Extended Bose–Hubbard model on the hyperkagome lattice at fixed chemical potential: moment bootstrap

Each site of the infinite hyperkagome lattice (corner-sharing triangles in three dimensions) holds any number of bosons, n = b†b. A site has 4 neighbours.
H = −Σ_⟨ij⟩ (b_i†b_j + h.c.) + 5 Σ_⟨ij⟩ n_i n_j + 10 Σ n_i(n_i − 1) − 23 Σ n_i.
Bound e, the lowest energy per site over all particle numbers.

Bounds and proved ranges are rounded outwards (lower ends down, upper ends up). Gaps come from the rounded bounds.

For a first lower bound, dropping (b_i − b_j)†(b_i − b_j) ≥ 0 and n_i n_j ≥ 0 from every bond leaves 10n(n − 1) − 27n on each site. For n = 0, 1, 2, … this convex function starts 0, −27, −34, −21, 12, so e ≥ −34.

Trial states give the upper bounds −13.24 from a mean-field product with ⟨n⟩ = 0.92 and |⟨b⟩| = 0.54; −13.49 from a product of clusters of 3 sites.

The bootstrap works with the moments of a large periodic lattice's ground state, which stays a ground state when averaged over the space group, complex conjugation and the global phase. Let 1 be a neighbour of site 0, and average over the choices. Then
e = −23⟨n⟩ + 10⟨b†²b²⟩ − 4⟨b₀†b₁⟩ + 10⟨n₀n₁⟩.
Minimizing this under constraints that the ground state obeys gives a lower bound. For any operators O, the matrix ⟨O†O′⟩ is positive (positivity), and ⟨[H, O]⟩ = 0 (stationarity). As no O can lower the energy, the matrix G(O, O′) = ½⟨O†[H, O′] + O′†[H, O]⟩ is positive too (stability). For example,
G(b, b) = 23⟨n⟩ − 20⟨b†²b²⟩ + 4⟨b₀†b₁⟩ − 20⟨n₀n₁⟩
G(b†, b†) = −23 + 37⟨n⟩ + 20⟨b†²b²⟩ − 4⟨b₀†b₁⟩ + 20⟨n₀n₁⟩
G(n, n) = 4⟨b₀†b₁⟩
G(b², b²) = 26⟨b†²b²⟩ − 40⟨b†³b³⟩ + 8⟨b₀†²b₀b₁⟩ − 40⟨b₀†²b₁†b₀²b₁⟩
G(b†b², b†b²) = 3⟨b†²b²⟩ − 37⟨b†³b³⟩ − 20⟨b†⁴b⁴⟩ + 8⟨b₀†²b₀b₁⟩ − 20⟨b₀†²b₁†b₀²b₁⟩ + 4⟨b₀†³b₀²b₁⟩ − 20⟨b₀†³b₁†b₀³b₁⟩
G(b†², b†²) = −52 + 216⟨n⟩ + 214⟨b†²b²⟩ + 40⟨b†³b³⟩ − 16⟨b₀†b₁⟩ + 160⟨n₀n₁⟩ − 8⟨b₀†²b₀b₁⟩ + 40⟨b₀†²b₁†b₀²b₁⟩
G(b, b†b²) = 3⟨b†²b²⟩ − 20⟨b†³b³⟩ + 4⟨b₀†²b₀b₁⟩ − 20⟨b₀†²b₁†b₀²b₁⟩

The first rung is positivity for the operators 1, b₀², b₀³, and b, b† and n on site 0 and its 4 neighbours. Later rungs add stationarity and stability, which grow with the moments in use, and these groups of operators with their adjoints (not counting any that the first rung has):
hops (8 operators): b_i†b_j, n_j on bonds at site 0
far (48 operators): b within three steps
two-step (28 operators): b_i†b_k for two-step paths that contain site 0, other than the hops
cubics (42 operators): b_i, n_i b_i, n_i b_j, b_i†b_j² on the hops' bonds
pairs (17 operators): b_i², b_i b_j there
quartics (25 operators): b_i†²b_i², b_i†²b_i b_j, n_i n_j there
integers: ⟨O†(n₀ − m)(n₀ − m − 1)O′⟩ is positive, for m = 0…3 and O of degree 2 or less
Each dual certificate is checked in interval arithmetic. Its residual is controlled by a priori bounds ⟨b†ᵏbᵏ⟩ ≤ 2.4, 3.2, 2.9, 1.5, … for k = 1, 2, …, which follow from G(bᵏ, bᵏ) ≥ 0.

Each row keeps the earlier constraints. Where there was a choice, the first column shows the gap that each candidate would leave, and the best was taken. Gaps to −13.49 are relative to the size of the best trial state's hopping energy, which is 1.49.
gap if added | added | moments | largest matrix | e ≥ | gap | seconds (other candidates excluded)
– | first rung | 9 | 6 | −17.01 | 236% | 0.03
– | stationarity and stability | 26 | 6 | −17.01 | 236% | 0.03
hops 80%, far 236%, two-step 136%, cubics 93%, pairs 236%, quartics 236%, integers 183% | hops | 73 | 14 | −14.68 | 80% | 0.05
far 80%, two-step 66%, cubics 62%, pairs 68%, quartics 65%, integers 77% | cubics | 101 | 26 | −14.41 | 62% | 0.1
far 58%, two-step 58%, pairs 59%, quartics 55%, integers 58% | quartics | 503 | 39 | −14.31 | 55% | 0.8
far 49%, two-step 48%, pairs 53%, integers 50% | two-step | 610 | 67 | −14.20 | 48% | 1
far 45%, pairs 44%, integers 42% | integers | 620 | 67 | −14.11 | 42% | 2
far 40%, pairs 42% | far | 1700 | 67 | −14.08 | 40% | 13
– | pairs | 1702 | 67 | −14.08 | 40% | 14
The last rung has 112 stationarity equations. Its gap is 59% without stability, 50% without quartics, 48% without hops, 44% without cubics, 43% without two-step, 42% without far, 42% without integers and still 40% without stationarity or without pairs.

Some optimal moments of the first and last rungs follow. They are uncertified, and quantities at an optimum use their unrounded values. Extremizing a moment on the last rung, with the energy held below the best trial state's, proves a range for it. A dash marks a first-rung moment that isn't in e, or a range that wasn't calculated.
moment | first rung | last rung | proved range
⟨n⟩ | 1.00 | 0.90 | 0.74 to 1.03
⟨b†²b²⟩ | 0.00 | 0.11 | 0.02 to 0.32
⟨b₀†b₁⟩ | 1.00 | 0.49 | 0.18 to 0.68
⟨n₀n₁⟩ | 1.000 | 0.749 | –
⟨b†³b³⟩ | – | 0.008 | –
At the last optimum, G(b, b†b²)² ≤ G(b, b) G(b†b², b†b²) reads 0.168² ≤ 5.45 × 0.565. The bounds leave open whether the density is exactly 1. In all, −14.08 ≤ e ≤ −13.49. Fitted to the last rung's moments, the operator A ≈ b₀ + 1.12n₀b₀ − 0.57 Σ_j b_j + 0.29n₀ Σ_j b_j − 0.083 Σ_j n_j b_j has ⟨A†A⟩ = 0.083 before rounding, against 0.90 for its first term alone, so its square is a nearly tight constraint.

With stationarity, stability, hops, cubics and quartics added, at other chemical potentials:
coefficient of Σ n | e ≥ | trial state's e | ⟨n⟩
−13 | −6.55 | −5.81 | 0.45 to 0.78
−18 | −10.09 | −9.28 | 0.59 to 0.94
−28 | −19.06 | −18.48 | 0.86 to 1.14
−33 | −24.32 | −23.50 | 0.94 to 1.28